What does it cost to align the spins of Rh¹⁴⁺?

Rh¹⁴⁺ (gallium-like rhodium) has 31 electrons and a fixed nucleus, with H = Σᵢ(−½∇ᵢ² − 45/rᵢ) + W (continuum, nonrelativistic, atomic units), where W sums 1/rᵢⱼ over 465 pairs. Bound the lowest energy E(S) at total spin S = 1/2, 5/2, 11/2, 15/2, 19/2, 21/2, 23/2, 29/2 and 31/2, and compare it with the ground state's, E₀.

Bounds, including those on the percentage cost of full polarization, are rounded outwards (lower ones down, upper ones up). Gaps and percentages come from the printed numbers.

The Hartree–Fock determinant [Ar] 3d¹⁰ 4s² 4p ²P° gives E₀ ≤ −4617. A multiplet of spin S or more has a component with 31/2 + S electrons up and 31/2 − S down, which fill levels separately. Without W, shell n holds n² of each at −1012.5/n²:

S | up, by shell | down, by shell | Σ 1/(2n²) | E(S) ≥
1/2 | 1 + 4 + 9 + 2 | 1 + 4 + 9 + 1 | 99/32 | −6265
5/2 | 1 + 4 + 9 + 4 | 1 + 4 + 8 | 221/72 | −6216
11/2 | 1 + 4 + 9 + 7 | 1 + 4 + 5 | 863/288 | −6068
15/2 | 1 + 4 + 9 + 9 | 1 + 4 + 3 | 283/96 | −5970
19/2 | 1 + 4 + 9 + 11 | 1 + 4 + 1 | 835/288 | −5872
21/2 | 1 + 4 + 9 + 12 | 1 + 4 | 23/8 | −5822
23/2 | 1 + 4 + 9 + 13 | 1 + 3 | 89/32 | −5633
29/2 | 1 + 4 + 9 + 16 | 1 | 5/2 | −5063
31/2 | 1 + 4 + 9 + 16 + 1 | 0 | 101/50 | −4091

This already excludes S = 31/2 for the ground state. Smearing the 31 electrons to Gaussians of width s lowers their repulsion, and their difference from a screening charge (charges q shaped like exp(−r²/a²)) has a positive Coulomb energy. Dropping that square gives Onsager's inequality W ≥ Σᵢu(rᵢ) − D, with u(r) = maxₛ[Σq erf(r/√(a² + s²))/r − 1/(√(2π)s)] and D = ΣΣqq′/√(π(a² + a′²)). That leaves independent electrons, whose lowest levels we add up. In −½∇² − 45/r + u with no condition on the spin, (q, a) = (1.8, 0.034), (6.2, 0.1), (16.6, 0.29), (6.3, 0.64) gives D ≤ 1464.42 and, per electron, the lower bounds 1s² −848.52, 2s² −133.83, 2p⁶ −125.97, 3s² −34.53, 3p⁶ −31.26, 3d¹⁰ −25.10, 4s² −13.77, 4p −12.58, so E₀ ≥ −3268.26 − 1464.42 ≥ −4733.

Refitting the screening for each S, and taking a determinant of that spin, brackets each excitation energy:

S | determinant | E(S) ≤ | E(S) ≥ | E(S) − E₀
1/2 | [Ar] 3d¹⁰ 4s² 4p | −4617 | −4733 | 0 to 116
5/2 | [Ar] 3d⁹ 4s 4p³ | −4605 | −4719 | 0 to 128
11/2 | [Ar] 3d⁶ 4s 4p³ 4d³ | −4562 | −4670 | 0 to 171
15/2 | [Ne] 3s² 3p⁵ 3d⁵ 4s 4p³ 4d⁵ | −4524 | −4628 | 0 to 209
19/2 | [Ne] 3s² 3p³ 3d⁵ 4s 4p³ 4d⁵ 4f² | −4474 | −4574 | 43 to 259
21/2 | [Ne] 3s 3p³ 3d⁵ 4s 4p³ 4d⁵ 4f³ | −4446 | −4542 | 75 to 287
23/2 | 1s² 2s² 2p⁵ 3s 3p³ 3d⁵ 4s 4p³ 4d⁵ 4f⁴ | −4323 | −4413 | 204 to 410
29/2 | 1s² 2s 2p³ 3s 3p³ 3d⁵ 4s 4p³ 4d⁵ 4f⁷ | −3924 | −3995 | 622 to 809
31/2 | 1s 2s 2p³ 3s 3p³ 3d⁵ 4s 4p³ 4d⁵ 4f⁷ 5s | −3052 | −3107 | 1510 to 1681

Here are the certificates for four of these rows. For S = 15/2, (q, a) = (1.8, 0.034), (6.3, 0.099), (11.5, 0.27), (11.3, 0.7) and D ≤ 1300.31 (the unrounded sum of self-energies near 38.0, 160, 195, 72.8 and cross terms near 122, 85.8, 32.7, 284, 114, 195). For S = 19/2, (q, a) = (1.7, 0.033), (6.2, 0.1), (9.6, 0.25), (13.4, 0.69) and D ≤ 1244.03 (the unrounded sum of self-energies near 34.9, 153, 147, 104 and cross terms near 113, 73.0, 37.2, 249, 134, 198). For S = 23/2, (q, a) = (1.8, 0.034), (5.4, 0.1), (8.9, 0.25), (14.8, 0.68) and D ≤ 1166.66 (the unrounded sum of self-energies near 38.0, 116, 126, 129 and cross terms near 104, 71.6, 44.2, 201, 131, 205). For S = 31/2, (q, a) = (1.3, 0.049), (3.9, 0.12), (9, 0.29), (16.6, 0.67) and D ≤ 929.54 (the unrounded sum of self-energies near 13.8, 50.6, 111, 164 and cross terms near 44.1, 44.9, 36.2, 126, 107, 231). Lower bounds on the filled levels:

subshell | S = 15/2 | S = 19/2 | S = 23/2 | S = 31/2
1s | 1↑ 1↓ −856.24 | 1↑ 1↓ −860.59 | 1↑ 1↓ −867.72 | 1↑ −905.30
2s | 1↑ 1↓ −141.46 | 1↑ 1↓ −144.28 | 1↑ 1↓ −148.96 | 1↑ −165.55
2p | 3↑ 3↓ −133.70 | 3↑ 3↓ −136.75 | 3↑ 2↓ −141.94 | 3↑ −161.41
3s | 1↑ 1↓ −39.31 | 1↑ 1↓ −40.88 | 1↑ −42.64 | 1↑ −47.95
3p | 3↑ 2↓ −36.20 | 3↑ −37.85 | 3↑ −39.74 | 3↑ −45.71
3d | 5↑ −30.56 | 5↑ −32.34 | 5↑ −34.55 | 5↑ −41.24
4s | 1↑ −15.29 | 1↑ −15.78 | 1↑ −16.26 | 1↑ −17.75
4p | 3↑ −14.07 | 3↑ −14.57 | 3↑ −15.07 | 3↑ −16.66
4d | 5↑ −11.96 | 5↑ −12.44 | 5↑ −12.96 | 5↑ −14.56
4f | empty | 2↑ −10.03 | 4↑ −10.44 | 7↑ −11.62
5s | empty | empty | empty | 1↑ −8.78

So E(15/2) ≥ −3327.32 − 1300.31 ≥ −4628, E(19/2) ≥ −3329.00 − 1244.03 ≥ −4574, E(23/2) ≥ −3245.70 − 1166.66 ≥ −4413 and E(31/2) ≥ −2177.01 − 929.54 ≥ −3107. As −4574 > −4617, every ground state of Rh¹⁴⁺ has S ≤ 17/2. S = 15/2 is not excluded: its determinant is 93 above the best one, but its gap is 104. Between neighbouring rows the bounds prove E(21/2) < E(23/2), E(23/2) < E(29/2) and E(29/2) < E(31/2).

Each gap, split by evaluating the steps in the determinant, against its exchange energy X (uncertified):

S | gap | smearing loss | dropped square | the rest | X | gap/X
1/2 | 116 | 51 | 63 | 2 | 124 | 0.94
5/2 | 114 | 50 | 62 | 2 | 123 | 0.93
11/2 | 108 | 47 | 59 | 2 | 120 | 0.90
15/2 | 104 | 45 | 57 | 2 | 118 | 0.88
19/2 | 100 | 43 | 54 | 3 | 118 | 0.85
21/2 | 96 | 41 | 53 | 2 | 118 | 0.81
23/2 | 90 | 39 | 50 | 1 | 115 | 0.78
29/2 | 71 | 29 | 40 | 2 | 109 | 0.65
31/2 | 55 | 20 | 33 | 2 | 98.6 | 0.56

From S = 1/2 to 31/2 the antiparallel pairs, which no Fermi hole keeps apart, go from 240 to 0, and the smearing loss from 41% to 20% of X. Full polarization costs between 32.7% and 35.6% of the total binding energy.